A sum of squares for the XXZ model on a triangle

Each site has a spin ½ with Pauli matrices X, Y, Z, and a string is a product of these. Enclose the lowest eigenvalue E₀ of
  (a) H = X₁X₂ + Y₁Y₂ + X₁X₃ + Y₁Y₃ + X₂X₃ + Y₂Y₃ + 2Z₁Z₂ + 2Z₁Z₃ + Z₂Z₃
  (b) H = X₁X₂ + Y₁Y₂ + X₁X₃ + Y₁Y₃ + X₂X₃ + Y₂Y₃ − 2Z₁Z₂ − 2Z₁Z₃ − 2Z₂Z₃
  (c) H = −2X₁X₂ − 2Y₁Y₂ − 2X₁X₃ − 2Y₁Y₃ − 2X₂X₃ − 2Y₂Y₃ + 3Z₁Z₂ + 3Z₁Z₃ + 3Z₂Z₃

Bounds are rounded outwards (lower ones down, upper ones up). Percentages come from the rounded numbers as printed.

(a) Giving each term its own lowest eigenvalue, E₀ ≥ −11. The aim is to write the energy as a constant plus squares A†A, whose means cannot be negative. H is unchanged by the site permutation (2 3). Average the ground state over the group that this generates, and write ≃ between operators that then have equal means. Then H ≃ 2X₁X₂ + 2Y₁Y₂ + X₂X₃ + Y₂Y₃ + 4Z₁Z₂ + Z₂Z₃. In A†A, two strings with real coefficients leave a cross term only if they commute, and a relative factor i reverses that. Take
  A₁ = 2X₁ − 3iY₁Z₂ − 6iZ₁Y₂ − 6iY₁Z₃ − 8iY₂Z₃ − 3iZ₁Y₃ − 2iZ₂Y₃
    A₁†A₁ = 162 + 24Z₁Z₂ + 72Y₁Y₂ + 120Z₁Z₃ + 36X₁X₂ + 36Z₂Z₃ + 36Y₂Y₃ + 36X₁X₃ + 32X₂X₃ ≃ 162 + 144Z₁Z₂ + 72Y₁Y₂ + 72X₁X₂ + 36Z₂Z₃ + 36Y₂Y₃ + 32X₂X₃
Let W = A₁†A₁, and compare it with the energy term by term:
operator | coefficient in W | in 36H
X₁X₂ | 72 | 72
Y₁Y₂ | 72 | 72
X₂X₃ | 32 | 36
Y₂Y₃ | 36 | 36
Z₁Z₂ | 144 | 144
Z₂Z₃ | 36 | 36
1 | 162 | 0
So 36H ≃ W − 162 + 4X₂X₃. As ⟨W⟩ ≥ 0 and no string's mean exceeds 1 in size, E₀ ≥ (−162 − 4)/36 = −83/18 ≥ −4.6112.

For an upper bound, take the state (unnormalized, with Z = 1 on ↑):
  |↑↑↓⟩ + |↑↓↑⟩ + 3|↑↓↓⟩ − 3|↓↑↑⟩ − |↓↑↓⟩ − |↓↓↑⟩ on sites 1, 2 and 3, with ⟨X₁X₂⟩ = ⟨X₁X₃⟩ = ⟨Y₁Y₂⟩ = ⟨Y₁Y₃⟩ = −6/11, ⟨Z₁Z₂⟩ = ⟨Z₁Z₃⟩ = −9/11, ⟨X₂X₃⟩ = ⟨Y₂Y₃⟩ = 2/11, ⟨Z₂Z₃⟩ = 7/11
This gives ⟨H⟩ = −6/11 − 6/11 − 6/11 − 6/11 + 2/11 + 2/11 + 2·(−9/11) + 2·(−9/11) + 7/11 = −49/11 ≤ −4.4545.

Hence −4.6112 ≤ E₀ ≤ −4.4545, a gap of 3.5% of the trial energy's depth below the spectrum's mean (at 0). Numerically (uncertified) E₀ ≈ −4.4641, so the lower bound has 94% of the slack.

(b) Term by term, E₀ ≥ −12. H is unchanged by the site permutations (1 2 3) and (1 2). Average the ground state over the group that these generate, and write ≃ between operators that then have equal means. Then H ≃ 3X₁X₂ + 3Y₁Y₂ − 6Z₁Z₂. Take
  A₁ = 1 + X₂X₃ + Y₂Y₃ − Z₂Z₃
    A₁² = 4 + 4X₂X₃ + 4Y₂Y₃ − 4Z₂Z₃ ≃ 4 + 4X₁X₂ + 4Y₁Y₂ − 4Z₁Z₂
Let W = 3A₁²:
operator | in W | in 4H
X₁X₂ | 3·4 = 12 | 12
Y₁Y₂ | 3·4 = 12 | 12
Z₁Z₂ | 3·(−4) = −12 | −24
1 | 3·4 = 12 | 0
So 4H ≃ W − 12 − 12Z₁Z₂. Thus E₀ ≥ (−12 − 12)/4 = −6.

For an upper bound, take the state:
  |↑↑↑⟩ on sites 1, 2 and 3, with ⟨X₁X₂⟩ = ⟨X₁X₃⟩ = ⟨Y₁Y₂⟩ = ⟨Y₁Y₃⟩ = ⟨X₂X₃⟩ = ⟨Y₂Y₃⟩ = 0, ⟨Z₁Z₂⟩ = ⟨Z₁Z₃⟩ = ⟨Z₂Z₃⟩ = 1
This gives ⟨H⟩ = −2 − 2 − 2 = −6. The bounds meet, so E₀ = −6.

(c) Term by term, E₀ ≥ −21. Average as before. Then H ≃ −6X₁X₂ − 6Y₁Y₂ + 9Z₁Z₂. Take
  A₁ = 3Y₁Y₂ + 3X₂X₃ − 6Y₂Y₃ − 3iX₁Y₂Z₃ − 2iZ₁X₂Y₃
    A₁†A₁ = 67 − 36Y₁Y₃ − 6Z₁Z₃ + 36Z₂Z₃ − 36X₁X₃ + 24Z₁Z₂ ≃ 67 − 36Y₁Y₂ + 54Z₁Z₂ − 36X₁X₂
Let W = A₁†A₁:
operator | in W | in 6H
X₁X₂ | −36 | −36
Y₁Y₂ | −36 | −36
Z₁Z₂ | 54 | 54
1 | 67 | 0
So 6H ≃ W − 67. As ⟨W⟩ ≥ 0, E₀ ≥ −67/6 ≥ −11.1667.

For an upper bound, take the state:
  |↑↓↓⟩ + |↓↑↓⟩ + |↓↓↑⟩ on sites 1, 2 and 3, with ⟨X₁X₂⟩ = ⟨X₁X₃⟩ = ⟨Y₁Y₂⟩ = ⟨Y₁Y₃⟩ = ⟨X₂X₃⟩ = ⟨Y₂Y₃⟩ = 2/3, ⟨Z₁Z₂⟩ = ⟨Z₁Z₃⟩ = ⟨Z₂Z₃⟩ = −1/3
This gives ⟨H⟩ = −2·(2/3) − 2·(2/3) − 2·(2/3) − 2·(2/3) − 2·(2/3) − 2·(2/3) + 3·(−1/3) + 3·(−1/3) + 3·(−1/3) = −11.

Hence −11.1667 ≤ E₀ ≤ −11, a gap of 1.5% of the trial energy's depth below the spectrum's mean (at 0). Numerically E₀ ≈ −11.0000, so the lower bound has all of the slack.